A lower bound worked in full for bromoketene (BrCHCO), (4e, 4o)

The model geometry is planar Cs, with these bond lengths in Å: C1–O 1.16; C1–C2 1.32; C2–Br 1.88; C2–H 1.08. Angles: O–C1–C2 180°, Br–C2–C1 120°, H–C2–C1 122°. H is the Coulomb Hamiltonian of 4 electrons in the 4 natural orbitals of a ¹A′ CASSCF/def2-SVP solution, with 26 inner orbitals (20 a′, 6 a″) kept full.

Orbitals (Cs labels; main atomic weights):
1 (a″): mixed π; O 2p 83%, C2 2p 8%
2 (a′): in-plane π(C1–O); O 2p 69%, C1 2p 29%
3 (a′): in-plane π*(C1–O); C1 2p 60%, O 2p 28%
4 (a″): π*(C1–O, C1–C2); C1 2p 43%, C2 2p 20%, non-valence 25%

With E_pq = Σ_σ a†_pσ a_qσ, and leaving out the constant energy of the nuclei and inner orbitals, H = Σ h_pq E_pq + ½ Σ (pq|rs)(E_pq E_rs − δ_qr E_ps). The integrals below, rounded to whole millihartrees (mEh), define this finite model, whose lower bounds say nothing about the continuum. Those not related to them by permutation symmetry are zero.
h₁₁ = −2390, h₂₂ = −2376, h₃₃ = −1754, h₄₄ = −1419, h₁₄ = 478, h₂₃ = −452
(11|11) = 670, (22|22) = 617, (33|33) = 601, (44|44) = 521, (11|22) = 580, (11|33) = 545, (11|44) = 552, (22|33) = 585, (22|44) = 506, (33|44) = 512
(12|12) = 27, (13|13) = 16, (14|14) = 158, (23|23) = 182, (24|24) = 14, (34|34) = 19
(11|14) = −197, (11|23) = 162, (12|13) = 15, (12|24) = −8, (12|34) = −19, (13|24) = −14, (13|34) = −9, (14|22) = −139, (14|23) = −133, (14|33) = −116, (14|44) = −119, (22|23) = 137, (23|33) = 93, (23|44) = 84, (24|34) = 4

Enclose its lowest singlet energy E by a trial state and a certificate short enough to check.

Energy bounds are rounded outwards (lower ones down, upper ones up), and floors on eigenvalues and the certificate's constant are rounded down. Gaps come from the printed energies.

The determinant Φ with occupations |2200⟩ has E₀ = 2h₁₁ + 2h₂₂ + (11|11) + (22|22) + 4(11|22) − 2(12|12) = −5979. These orthogonal functions have its spin:
E₃₂E₄₁Φ, with squared norm 4 and coupling to Φ −2(13|24) + 4(14|23) = −504
E₃₂²Φ/2, with coupling to Φ (23|23) = 182, lies −2h₂₂ + 2h₃₃ − (22|22) + (33|33) − 4(11|22) + 4(11|33) + 2(12|12) − 2(13|13) = 1110 above it
E₄₁²Φ/2, with coupling to Φ (14|14) = 158
E₃₁²E₄₂²Φ/4, with coupling to Φ 0
On Φ and these, H − E₀ has the lower triangle [0; −504, 6488; 182, −494, 1110; 158, −494, 0, 1523; 0, −504, 158, 182, 2765]. The coefficients 1, 0.06, −0.13, −0.08, 0.02 give E ≤ −5979 − 70.2758/1.0381 ≤ −6046.69. Full CI, which is numerically exact, gives E ≤ −6048.582, so the correlation energy E₀ − E is 69.582 mEh.

On 4 electrons, H is a sum over pairs of K = (h + h′)/3 + v, where h and h′ act on the pair's two electrons and v is their repulsion. A singlet has on average 3 singlet and 3 triplet pairs. Each costs at least K's lowest eigenvalue for its spin (the D condition). The normalized pair 11 has 2×(−2390)/3 + 670 = −923.3, and 12 has (−2390 − 2376)/3 + 580 ± 27. Here are K's blocks, as rounded lower triangles, each with a floor on its eigenvalues that was proved by exact elimination.
Singlet 11, 14, 22, 23, 33, 44: [−923.3; −53.3, −559.7; 27.0, −11.3, −967.0; 21.2, −33.0, −19.3, −609.7; 16.0, −12.7, 182.0, −81.6, −568.3; 158.0, 57.0, 14.0, 5.7, 19.0, −425.0] ≥ −1042.1
Singlet 12, 13, 24, 34: [−981.7; 26.3, −820.3; 12.3, −152.0, −745.0; −147.0, 34.3, −62.7, −526.7] ≥ −1032.9
Triplet 12, 13, 24, 34: [−1035.7; −3.7, −852.3; −28.3, 114.0, −773.0; 119.0, −52.3, −70.7, −564.7] ≥ −1065.5
Triplet 14, 23: [−875.7; −5.0, −973.7] ≥ −974.0
So E ≥ −3×1042.1 − 3×1065.5 = −6322.8, a gap of 394% of the correlation energy.

Holes give the Q condition. The full shell has the Fock elements F₁₁ = −2390 + 670 + 2×580 − 27 + 2×545 − 16 + 2×552 − 158 = 1433, F₂₂ = −2376 + 617 + 2×580 − 27 + 2×585 − 182 + 2×506 − 14 = 1360, F₃₃ = −1754 + 601 + 2×545 − 16 + 2×585 − 182 + 2×512 − 19 = 1914, F₄₄ = −1419 + 521 + 2×552 − 158 + 2×506 − 14 + 2×512 − 19 = 2051, F₁₄ = −331 and F₂₃ = 251, and the energy tr(h + F) = −1181. Its 4 holes have −F for h and the same repulsion, and form 3 singlet and 3 triplet pairs.
Singlet 11, 14, 22, 23, 33, 44: [−285.3; −122.6, −451.3; 27.0, −11.3, −289.7; 21.2, −33.0, 75.4, −324.3; 16.0, −12.7, 182.0, 13.2, −675.0; 158.0, −12.3, 14.0, 5.7, 19.0, −846.3] ≥ −889.8
Singlet 12, 13, 24, 34: [−324.0; 93.3, −554.7; −36.7, −152.0, −617.0; −147.0, −14.7, 4.3, −790.7] ≥ −833.7
Triplet 12, 13, 24, 34: [−378.0; 63.3, −586.7; 20.7, 114.0, −645.0; 119.0, −3.3, −3.7, −828.7] ≥ −859.5
Triplet 14, 23: [−767.3; −5.0, −688.3] ≥ −767.7
So E ≥ −1181 − 3×889.8 − 3×859.5 = −6428.9, a gap of 547%.

Subtracting squares first does better. Let γ_pq = ⟨E_pq⟩ and Γ_pq,rs = Σ_στ ⟨a†_pσ a†_qτ a_sτ a_rσ⟩ = Γ_qp,sr = Γ_rs,pq in a real state, so that ⟨H⟩ = Σ h_pq γ_pq + ½ Σ (pr|qs) Γ_pq,rs. ‖B‖² is ⟨B†B⟩ summed over any spin components, and P†_pq = a†_p↑a†_q↓ + a†_q↑a†_p↓ (one term if p = q).
s₁ = ‖E₁₄ − 0.54E₂₃ − 0.21E₃₂ + 0.17E₄₁‖² = 0.0289γ₁₁ + 0.0441γ₂₂ + 0.2916γ₃₃ + γ₄₄ + 1.0289Γ₁₄,₄₁ + 0.3357Γ₂₃,₃₂ + 0.34Γ₁₁,₄₄ − 0.6036Γ₁₂,₄₃ − 1.1514Γ₁₃,₄₂ + 0.2268Γ₂₂,₃₃
s₂ = ‖E₂₃ − 0.3E₄₄ + 0.15E₃₂ − 0.11E₄₁‖² = 0.0121γ₁₁ + 0.0225γ₂₂ + γ₃₃ + 0.09γ₄₄ + 0.066γ₁₄ + 0.0121Γ₁₄,₄₁ + 1.0225Γ₂₃,₃₂ + 0.09Γ₄₄,₄₄ − 0.22Γ₁₂,₄₃ − 0.033Γ₁₃,₄₂ + 0.066Γ₁₄,₄₄ + 0.3Γ₂₂,₃₃ − 0.69Γ₂₄,₃₄
s₃ = ‖P†₁₁ − 0.23P†₁₄ + 0.08P†₄₄ + 0.06P†₂₃‖² = 1.1194 − 1.0529γ₁₁ − 0.0036γ₂₂ − 0.0036γ₃₃ − 0.0593γ₄₄ + 0.4968γ₁₄ + 0.5Γ₁₁,₁₁ + 0.0529Γ₁₄,₁₄ + 0.0529Γ₁₄,₄₁ + 0.0036Γ₂₃,₂₃ + 0.0036Γ₂₃,₃₂ + 0.0032Γ₄₄,₄₄ − 0.46Γ₁₁,₁₄ + 0.12Γ₁₁,₂₃ + 0.08Γ₁₁,₄₄ − 0.0276Γ₁₄,₂₃ − 0.0276Γ₁₄,₃₂ − 0.0368Γ₁₄,₄₄ + 0.0096Γ₂₃,₄₄
s₄ = ‖P†₁₂ + 0.33P†₁₃ − 0.1P†₃₄‖² = 2.2378 − 1.1089γ₁₁ − γ₂₂ − 0.1189γ₃₃ − 0.01γ₄₄ + 0.066γ₁₄ − 0.66γ₂₃ + Γ₁₂,₁₂ + Γ₁₂,₂₁ + 0.1089Γ₁₃,₁₃ + 0.1089Γ₁₃,₃₁ + 0.01Γ₃₄,₃₄ + 0.01Γ₃₄,₄₃ + 0.66Γ₁₂,₁₃ + 0.66Γ₁₂,₃₁ − 0.2Γ₁₂,₃₄ − 0.2Γ₁₂,₄₃ − 0.066Γ₁₃,₃₄ − 0.066Γ₁₃,₄₃
s₅ = ‖P†₂₂ + 0.21P†₁₁ + 0.16P†₃₃ + 0.04P†₄₄‖² = 1.0713 − 0.0441γ₁₁ − γ₂₂ − 0.0256γ₃₃ − 0.0016γ₄₄ + 0.02205Γ₁₁,₁₁ + 0.5Γ₂₂,₂₂ + 0.0128Γ₃₃,₃₃ + 0.0008Γ₄₄,₄₄ + 0.21Γ₁₁,₂₂ + 0.0336Γ₁₁,₃₃ + 0.0084Γ₁₁,₄₄ + 0.16Γ₂₂,₃₃ + 0.04Γ₂₂,₄₄ + 0.0064Γ₃₃,₄₄
s₆ = ‖E₃₄ − 0.8E₂₁ + 0.42E₂₄ + 0.04E₁₂‖² = 0.64γ₁₁ + 0.0016γ₂₂ + 1.1764γ₄₄ − 0.672γ₁₄ + 0.6416Γ₁₂,₂₁ + 0.1764Γ₂₄,₄₂ + Γ₃₄,₄₃ − 0.064Γ₁₁,₂₂ − 0.672Γ₁₂,₂₄ − 1.6Γ₁₃,₂₄ + 0.0336Γ₁₄,₂₂ + 0.08Γ₁₄,₂₃ + 0.84Γ₂₄,₄₃
s₇ = ‖E₁₃ − 0.1E₁₂‖² = 0.01γ₂₂ + γ₃₃ − 0.2γ₂₃ + 0.01Γ₁₂,₂₁ + Γ₁₃,₃₁ − 0.2Γ₁₂,₃₁
s₈ = ‖E₂₄ + 0.35E₂₁ − 0.14E₃₄ − 0.13E₁₂‖² = 0.1225γ₁₁ + 0.0169γ₂₂ + 1.0196γ₄₄ + 0.7γ₁₄ + 0.1394Γ₁₂,₂₁ + Γ₂₄,₄₂ + 0.0196Γ₃₄,₄₃ − 0.091Γ₁₁,₂₂ + 0.7Γ₁₂,₂₄ − 0.098Γ₁₃,₂₄ − 0.26Γ₁₄,₂₂ + 0.0364Γ₁₄,₂₃ − 0.28Γ₂₄,₄₃
s₉ = ‖P†₁₁ − 0.21P†₂₂ + 0.1P†₄₄‖² = 1.0541 − γ₁₁ − 0.0441γ₂₂ − 0.01γ₄₄ + 0.5Γ₁₁,₁₁ + 0.02205Γ₂₂,₂₂ + 0.005Γ₄₄,₄₄ − 0.21Γ₁₁,₂₂ + 0.1Γ₁₁,₄₄ − 0.021Γ₂₂,₄₄

In ⟨H⟩ − 321.3s₁ − 172s₂ − 249s₃ − 73.3s₄ − 175s₅ − 64s₆ − 85.2s₇ − 36s₈ − 22.4s₉, these coefficients change:
constant: −1.1194×249 − 2.2378×73.3 − 1.0713×175 − 1.0541×22.4 ≥ −653.86
γ₁₁: −2390 − 0.0289×321.3 − 0.0121×172 + 1.0529×249 + 1.1089×73.3 + 0.0441×175 − 0.64×64 − 0.1225×36 + 22.4 ≈ −2073.16
γ₂₂: −2376 − 0.0441×321.3 − 0.0225×172 + 0.0036×249 + 73.3 + 175 − 0.0016×64 − 0.01×85.2 − 0.0169×36 + 0.0441×22.4 ≈ −2145.42
γ₃₃: −1754 − 0.2916×321.3 − 172 + 0.0036×249 + 0.1189×73.3 + 0.0256×175 − 85.2 ≈ −2090.8
γ₄₄: −1419 − 321.3 − 0.09×172 + 0.0593×249 + 0.01×73.3 + 0.0016×175 − 1.1764×64 − 1.0196×36 + 0.01×22.4 ≈ −1851.77
γ₁₄: 956 − 0.066×172 − 0.4968×249 − 0.066×73.3 + 0.672×64 − 0.7×36 ≈ 833.92
γ₂₃: −904 + 0.66×73.3 + 0.2×85.2 ≈ −838.58
Γ₁₁,₁₁: 335 − 0.5×249 − 0.02205×175 − 0.5×22.4 ≈ 195.44
Γ₁₂,₁₂: 580 − 73.3 = 506.7
Γ₁₂,₂₁: 27 − 73.3 − 0.6416×64 − 0.01×85.2 − 0.1394×36 ≈ −93.23
Γ₁₃,₁₃: 545 − 0.1089×73.3 ≈ 537.02
Γ₁₃,₃₁: 16 − 0.1089×73.3 − 85.2 ≈ −77.18
Γ₁₄,₁₄: 552 − 0.0529×249 ≈ 538.83
Γ₁₄,₄₁: 158 − 1.0289×321.3 − 0.0121×172 − 0.0529×249 ≈ −187.84
Γ₂₂,₂₂: 308.5 − 0.5×175 − 0.02205×22.4 ≈ 220.51
Γ₂₃,₂₃: 585 − 0.0036×249 ≈ 584.1
Γ₂₃,₃₂: 182 − 0.3357×321.3 − 1.0225×172 − 0.0036×249 ≈ −102.63
Γ₂₄,₄₂: 14 − 0.1764×64 − 36 ≈ −33.29
Γ₃₃,₃₃: 300.5 − 0.0128×175 = 298.26
Γ₃₄,₃₄: 512 − 0.01×73.3 ≈ 511.27
Γ₃₄,₄₃: 19 − 0.01×73.3 − 64 − 0.0196×36 ≈ −46.44
Γ₄₄,₄₄: 260.5 − 0.09×172 − 0.0032×249 − 0.0008×175 − 0.005×22.4 ≈ 243.97
Γ₁₁,₁₄: −394 + 0.46×249 = −279.46
Γ₁₁,₂₂: 27 − 0.21×175 + 0.064×64 + 0.091×36 + 0.21×22.4 ≈ 2.33
Γ₁₁,₂₃: 30 − 0.12×249 = 0.12
Γ₁₁,₃₃: 16 − 0.0336×175 = 10.12
Γ₁₁,₄₄: 158 − 0.34×321.3 − 0.08×249 − 0.0084×175 − 0.1×22.4 ≈ 25.13
Γ₁₂,₁₃: 324 − 0.66×73.3 ≈ 275.62
Γ₁₂,₂₄: −16 + 0.672×64 − 0.7×36 ≈ 1.81
Γ₁₂,₃₁: 30 − 0.66×73.3 + 0.2×85.2 ≈ −1.34
Γ₁₂,₃₄: −28 + 0.2×73.3 = −13.34
Γ₁₂,₄₃: −266 + 0.6036×321.3 + 0.22×172 + 0.2×73.3 ≈ −19.56
Γ₁₃,₂₄: −38 + 1.6×64 + 0.098×36 ≈ 67.93
Γ₁₃,₃₄: −18 + 0.066×73.3 ≈ −13.16
Γ₁₃,₄₂: −266 + 1.1514×321.3 + 0.033×172 ≈ 109.62
Γ₁₃,₄₃: −232 + 0.066×73.3 ≈ −227.16
Γ₁₄,₂₂: −16 − 0.0336×64 + 0.26×36 ≈ −8.79
Γ₁₄,₂₃: −38 + 0.0276×249 − 0.08×64 − 0.0364×36 ≈ −37.56
Γ₁₄,₃₂: −28 + 0.0276×249 ≈ −21.13
Γ₁₄,₄₄: −238 − 0.066×172 + 0.0368×249 ≈ −240.19
Γ₂₂,₃₃: 182 − 0.2268×321.3 − 0.3×172 − 0.16×175 ≈ 29.53
Γ₂₂,₄₄: 14 − 0.04×175 + 0.021×22.4 ≈ 7.47
Γ₂₃,₄₄: 8 − 0.0096×249 ≈ 5.61
Γ₂₄,₃₄: 168 + 0.69×172 = 286.68
Γ₂₄,₄₃: 8 − 0.84×64 + 0.28×36 = −35.68
Γ₃₃,₄₄: 19 − 0.0064×175 = 17.88
Sharing each, unrounded, among its equal moments gives new integrals, and a new K.
Singlet 11, 14, 22, 23, 33, 44: [−991.23; −1.05, −957.32; 2.33, −6.22, −989.27; 0.08, −29.34, −3.91, −930.60; 10.12, −12.73, 29.53, −66.13, −797.35; 25.13, 26.72, 7.47, 3.97, 17.88, −746.57] ≥ −994.60
Singlet 12, 13, 24, 34: [−992.73; −2.62, −928.15; 0.89, 88.77, −859.69; −16.45, 18.82, −14.26, −849.36] ≥ −994.60
Triplet 12, 13, 24, 34: [−806.26; −1.28, −773.79; 0.92, −20.85, −793.11; 3.11, −31.99, 21.42, −756.49] ≥ −806.50
Triplet 14, 23: [−581.65; −8.22, −725.34] ≥ −725.82
So E ≥ −653.86 − 3×994.60 − 3×806.50 = −6057.16, a gap of 12%, and with the short trial state −6057.16 ≤ E ≤ −6046.69.

What each square buys, with the weights optimized afresh each time:
square | E ≥ with those up to it | E ≥ with all but it
s₁ | −6203.7 | −6240.6
s₂ | −6175.7 | −6085.2
s₃ | −6172.9 | −6131.3
s₄ | −6111.0 | −6108.0
s₅ | −6085.1 | −6110.0
s₆ | −6078.9 | −6083.4
s₇ | −6068.3 | −6076.2
s₈ | −6057.7 | −6068.3
s₉ | −6057.1 | −6057.7

A semidefinite program over all squares of aa, a†a† and a†a (DQG) certifies −6050.234 (a gap of 2.4%, in 0.04 s). Adding T1 and T2′, the sums of two squares of cubic operators whose three-electron terms cancel, gives −6048.844 (a gap of 0.38%, in 0.1 s).